The saturation field of the spin-½ Heisenberg three-leg ladder

Each cell n ∈ ℤ has spins aₙ, bₙ and cₙ of length ½ (ħ = 1), and

H = H₀ − h Sᶻ_total, with H₀ = Σₙ [−aₙ·aₙ₊₁ − bₙ·bₙ₊₁ − cₙ·cₙ₊₁ + 1.5 (aₙ·bₙ + bₙ·cₙ)].

Bracket h_sat, the least h at which the polarized state is a ground state.

Upper bounds are rounded up, after adding a tiny safety margin.

The polarized state has ⟨H₀⟩ = −3 × 1/4 + 2 × 1.5 × 1/4 = 0 per cell. A magnon (one spin lowered by a step) of momentum k costs an eigenvalue of h + T, where the Hermitian matrix T has

T_aa = 0.25 − cos k, T_bb = −0.5 − cos k, T_cc = 0.25 − cos k, T_ab = 0.75, T_ac = 0, T_bc = 0.75.

With u = cos k, det(h + T) = (h − u + 1)(h − u + 0.25)(h − u − 1.25). This is h(h − 2.25)(h − 0.75) at k = 0 and (h + 2)(h − 0.25)(h + 1.25) at k = π. Over all k, the largest root in h occurs at k = 0. Below it a magnon lowers the energy, so h_sat ≥ h₁ = 2.25, where det(h + T) = −(u − 1)(u − 2.5)(u − 3.25).

For each spin let ν = ½ − Sᶻ and β = S⁺. Then, summing the quadratic form over sites, H = const + β†(h + T)β + V, with

V = Σₙ [−ν(aₙ)ν(aₙ₊₁) − ν(bₙ)ν(bₙ₊₁) − ν(cₙ)ν(cₙ₊₁) + 1.5 [ν(aₙ)ν(bₙ) + ν(bₙ)ν(cₙ)]].

At h = 2.25, with |A|² = A†A, β†(h + T)β = Σₙ [(1/2) |a⁺ₙ − a⁺ₙ₊₁|² + (1/2) |b⁺ₙ − b⁺ₙ₊₁|² + (1/2) |c⁺ₙ − c⁺ₙ₊₁|² + (3/8) |2a⁺ₙ + b⁺ₙ|² + (3/8) |b⁺ₙ + 2c⁺ₙ|²]. Magnons attract through ν(aₙ)ν(aₙ₊₁), ν(bₙ)ν(bₙ₊₁) and ν(cₙ)ν(cₙ₊₁), so h₁ might not suffice.

From above, H is the sum of the translates of

K = −a₁·a₂ − b₁·b₂ − c₁·c₂ + (3/4) (a₁·b₁ + a₂·b₂ + b₁·c₁ + b₂·c₂) − h[(1/2) (aᶻ₁ + aᶻ₂ + bᶻ₁ + bᶻ₂ + cᶻ₁ + cᶻ₂)],

whose polarized state lies below all its states with 1, 2, 3 and 4 magnons beyond h ≈ 2.25000, 2.025, 1.350 and 1.013 respectively (no larger number needs more than the highest of these), so h_sat ≤ 2.25001.

So 2.25 ≤ h_sat ≤ 2.25001, which is within 0.00001 of h₁.

With coupling g on aₙ·bₙ + bₙ·cₙ, the cluster a₁…b₃ confirms each h₁ as h_sat to 0.00001:

g | h₁ | reached at
0.375 | 0.5625 | k = 0
0.75 | 1.125 | k = 0
2.25 | 3.375 | k = 0
3 | 4.5 | k = 0
4.5 | 6.75 | k = 0